Moment hierarchy for a compass-type model on a bond-depleted body-centred cubic lattice, K = (1, 1)

Spins 1/2 with Pauli matrices σ = (X, Y, Z) sit on an infinite body-centred cubic lattice with 1/5 of its bonds removed. Its 3D cell has five sites (A, B1 to B4), and B2(−1,0,0) is B2 shifted by (−1,0,0) cells. Each cell's 16 bonds form two symmetry classes:
class 1, K₁ = 1: x-bonds B1–B2, B1–B2(−1,0,0), B1–B4, B1–B4(−1,0,0), B2–B3, B2–B3(−1,0,0), B3–B4, B3–B4(1,0,0) (making one-dimensional strands)
class 2, K₂ = 1: y-bonds A–B1, A–B2(0,0,1), A–B3(0,−1,1), A–B4(0,−1,0); z-bonds A–B1(−1,0,0), A–B2(−1,0,1), A–B3(−1,−1,1), A–B4(−1,−1,0) (making one-dimensional strands)
H = Σ K σᵞᵢσᵞⱼ counts each bond once. Here γ is the bond's own axis. Bound the ground-state energy per site, e.

Bounds and proved ranges are rounded outwards (lower ends down, upper ends up), and a tiny safety margin can shift even round values. Gaps and percentages come from the printed numbers.

Let k₁, k₂ be the means of ⟨σᵞσᵞ⟩ over each class. Then e = 1.6 k₁ + 1.6 k₂. A symmetry that permutes the bonds' axes permutes X, Y and Z with them, by a rotation that includes time reversal if the permutation is odd. Squares give a first bound. Products are symmetrized, so that anticommuting strings cancel, and a string outside H is bounded by ±1.
Call B1 site 0 and B2, B4, B2(−1,0,0), B4(−1,0,0), A, A(1,0,0) sites 1 to 6, with T₁ = X₀X₁+X₀X₂+X₀X₃+X₀X₄ and T₂ = Y₀Y₅+Z₀Z₆. For V = 2.4 + 0.5 T₁ + T₂,
  0 ≤ V² = 5.76 + 2.4 T₁ + 4.8 T₂ + 0.25 T₁² + T₁T₂ + T₂².
On average T₁ = 4k₁, T₂ = 2k₂, T₁² ≤ 16, T₁T₂ = 0 and T₂² = 2, so 9.6 k₁ + 9.6 k₂ ≥ −11.76.
Multiplying by 1/6 gives e ≥ −1.9600.

Any state bounds e from above. These repeat a unit along the given cell vectors, perhaps with commuting or disjoint gates on top, so that interval arithmetic can evaluate them on the infinite lattice.
optimized unit | repeated by | e ≤
five unentangled spins | (1,0,0) (0,1,0) (0,0,1) | −1.7 + 10⁻⁶
five spins with 16 commuting gates exp(−iθSᶻSᶻ), one a bond, in local axes | (1,0,0) (0,1,0) (0,0,1) | −1.7809
one 15-site cluster | (2,0,1) (1,1,0) (1,0,−1) | −1.7340
one 15-site cluster joined by three 4-site and one 3-site gate | (2,0,1) (1,1,0) (1,0,−1) | −1.7762

The matrix ⟨P†Q⟩ over any list of operators is positive semidefinite in every state. A ground state averaged over symmetries keeps its energy, so entries can be equated under translations and 8 point operations, and many vanish or coincide by spin symmetries and time reversal. Optimizing over the remaining entries, or moments, is a semidefinite program, whose dual certificate is verified in interval arithmetic. Lists are centred on A and B1, with 1 included, and reach is the sum of an operator's sites' distances from the centre, in bonds. For example, with A, B1, B1(−1,0,0), B2(0,0,1) as sites 0 to 3, the matrix's real part includes
P \ Q | X₀ | iY₀Z₂ | iZ₀Y₁ | iZ₀Y₃
X₀ | 1 | −k₂ | k₂ | k₂
iY₀Z₂ | −k₂ | 1 | 0 | 0
iZ₀Y₁ | k₂ | 0 | 1 | ⟨Y₁Y₃⟩
iZ₀Y₃ | k₂ | 0 | ⟨Y₁Y₃⟩ | 1

rung | operators added (how many at each centre) | moments | e ≥ | relative gap to −1.7809 | uncertified k₁, k₂ | seconds
1 | X, Y, Z to reach 1 (27+21); H's own bond strings to reach 1 (8+6) | 11 | −1.9596 | 10% | −0.82, −0.41 | <0.1
2 | X, Y, Z to reach 2 (105+81); H's own bond strings to reach 3 (48+40) | 261 | −1.9596 | 10% | −0.82, −0.41 | <0.1
3 | other Pauli strings on bonds to reach 1 (64+48) | 261 | −1.8405 | 3.3% | −0.85, −0.30 | 0.1
4 | products of spins two steps apart to reach 2 (486+315) | 1154 | −1.8321 | 2.9% | −0.85, −0.30 | 0.8
5 | three-spin products to reach 2 (756+405) | 1154 | −1.8097 | 1.6% | −0.86, −0.27 | 2
6 | H's own bond strings to reach 5 (168+138); other Pauli strings on bonds to reach 7 (2560+2816); three-spin products to reach 3 (1836+1323) | 4162 | −1.8005 | 1.1% | −0.88, −0.25 | 38
Three-spin products live on connected triples.

Starting from rung 5's −1.8097, each group of operators is either dropped or extended by one shell, and the extensions' gains were used to choose rung 6:
operators | e ≥ if dropped | next reach (how many) | moments | e ≥ if extended
X, Y, Z | −1.8097 | 3 (225+231) | 1683 | −1.8097
H's own bond strings | −1.8230 | 5 (168+138) | 2722 | −1.8077
other Pauli strings on bonds | −1.8097 | 3 (384+320) | 1564 | −1.8095
products of spins two steps apart | −1.8109 | not run | – | –
three-spin products | −1.8321 | 3 (1836+1323) | 1564 | −1.8026
Dropping three-spin products costs most, 0.0224 or 78% of that rung's gap. Of the extensions that were run, that of three-spin products gains most, 0.0071 or 25% of that rung's gap. Adding other Pauli strings on bonds gained 0.1191 at first, but none of that is lost by dropping them now.

Rung 6 raises the −1.9600 worked out above to −1.8005, with a separate certificate that isn't printed. So −1.8005 ≤ e ≤ −1.7809, which is 0.0809 to 0.1005 below the unentangled state's −1.7. Diagonalizing 10 sites with periods (2,0,0) (1,0,1) (0,1,0) gives an uncertified −1.7910. Minimizing and maximizing a mean under rung 5 and e ≤ −1.7809 bounds it too.
symmetry-averaged mean | rung 6, uncertified | best trial state | proved range
k₁ | −0.876 | −0.905 | −0.944 to −0.728
k₂ | −0.250 | −0.208 | −0.385 to −0.169

At other values of K₂, rung 5 and a state with commuting gates, its repeating unit and angles chosen afresh for each row, give these bounds, beside the rung's uncertified means:
K₂ | e ≥ | e ≤ | relative gap | k₁ | k₂
0.25 | −1.6126 | −1.6124 | 0.012% | −0.99 | −0.06
0.5 | −1.6507 | −1.6485 | 0.13% | −0.97 | −0.13
0.75 | −1.7156 | −1.7058 | 0.57% | −0.92 | −0.20
1.25 | −1.9361 | −1.8711 | 3.5% | −0.76 | −0.36
1.5 | −2.0959 | −1.9739 | 6.2% | −0.66 | −0.43
2 | −2.4535 | −2.2111 | 11% | −0.62 | −0.46